Where the heavier nuclei go in LiH₅⁷⁺ as a piece of the body-centred cubic lattice

Sites 1–6 are fixed at (0,1,0), (0,1,2), (1,0,1), (2,1,0), (2,1,2) and (3,2,1), in units of 1.1/√3. Arrangement I has Li on 1; II has Li on 3; III has Li on 4; IV has Li on 6. The other sites hold protons. An electron in ℝ³ has H = −½Δ − Σ Zᵢ/rᵢ in atomic units, Zᵢ being the 6 charges and rᵢ its distances to them. How do I, II, III and IV rank by the ground energy E, and by E + U with the nuclear repulsion U?

Bounds are rounded outwards (lower ones down, upper ones up). Differences and the percentage come from the printed bounds.

First, each one's point group, its repulsion, and the upper bound from an atomic orbital exp(−Zᵢrᵢ) on the best site:
I (C₁): U = 8/1.1 + 8/√(4.84/3) + 5/√(9.68/3) + 4/√(13.31/3) is in [18.25363, 18.25364]. Site 1 feels the potential 1/1.1 + 2/1.27 + 1/1.80 + 1/2.11 ≈ 3.51, and gives E ≤ −8.00.
II (Cs): U = 14/1.1 + 4/√(4.84/3) + 5/√(9.68/3) + 2/√(13.31/3) is in [19.60948, 19.60949]. Site 3 feels the potential 4/1.1 + 1/1.80 ≈ 4.19, and gives E ≤ −8.67.
III (C₁): U = 10/1.1 + 8/√(4.84/3) + 5/√(9.68/3) + 2/√(13.31/3) is in [19.12230, 19.12231]. Site 4 feels the potential 2/1.1 + 2/1.27 + 1/1.80 ≈ 3.95, and gives E ≤ −8.43.
IV (Cs): U = 10/1.1 + 4/√(4.84/3) + 5/√(9.68/3) + 6/√(13.31/3) is in [17.87214, 17.87215]. Site 6 feels the potential 2/1.1 + 1/1.80 + 2/2.11 ≈ 3.32, and gives E ≤ −7.81.

By Lieb's monotonicity theorem, E can't fall if none of the 15 distances shrinks. No matching of equal nuclei does that for any two of I, II, III and IV.

Write E = −k²/2. Relative to −½Δ + k²/2, each k/rᵢ has the eigenvalue 1/n on the nth shell of Sturmians (hydrogen orbitals with exponent k) about its site. Raising these to 1/(N+1) past shell N can only strengthen the attraction, and dropping them only weaken it, so finite matrices enclose E (Birman–Schwinger). The table has these enclosures, and how many of the 6 pairs they order.
N | I | II | III | IV | by E | by E+U | time
2 | [−11.0, −5.6] | [−11.1, −6.1] | [−11.0, −5.9] | [−11.0, −5.5] | 0 | 0 | 50 ms
4 | [−8.73, −7.38] | [−9.18, −8.16] | [−8.98, −7.91] | [−8.64, −7.07] | 0 | 0 | 0.1 s
6 | [−8.35, −7.87] | [−8.92, −8.58] | [−8.70, −8.33] | [−8.19, −7.63] | 3 | 4 | 0.3 s
8 | [−8.25, −8.01] | [−8.85, −8.68] | [−8.62, −8.44] | [−8.07, −7.79] | 5 | 5 | 1.7 s

N = 8 leaves open I/IV in E, and I/IV in E + U. The ground state is invariant under its point group, and the same shells give a floor ρ under the second invariant level. So an invariant Gaussian trial function with variance σ² has Temple's E ≥ ⟨H⟩ − σ²/(ρ − ⟨H⟩).
I: 678 functions (15 s) give E ≤ ⟨H⟩ ≤ −8.150594 and σ² ≤ 0.000401; with ρ = −5.87, E(I) ≥ −8.150594 − 0.000401/2.280594 ≥ −8.15077.
IV: 390 functions (9.3 s) give E ≤ ⟨H⟩ ≤ −7.955978 and σ² ≤ 0.000429; with ρ = −5.9, E(IV) ≥ −7.955978 − 0.000429/2.055978 ≥ −7.95619.

With the best bounds above, the differences in E are III − II in [0.06, 0.41], I − III in [0.28, 0.47] and IV − I in [0.19440, 0.19480]. So II < III < I < IV. The widest enclosure is 25% of the least difference between II and IV, 0.72381. The differences in E + U are I − IV in [0.18668, 0.18710], III − I in [0.39, 0.58] and II − III in [0.07, 0.43]. So IV < I < III < II.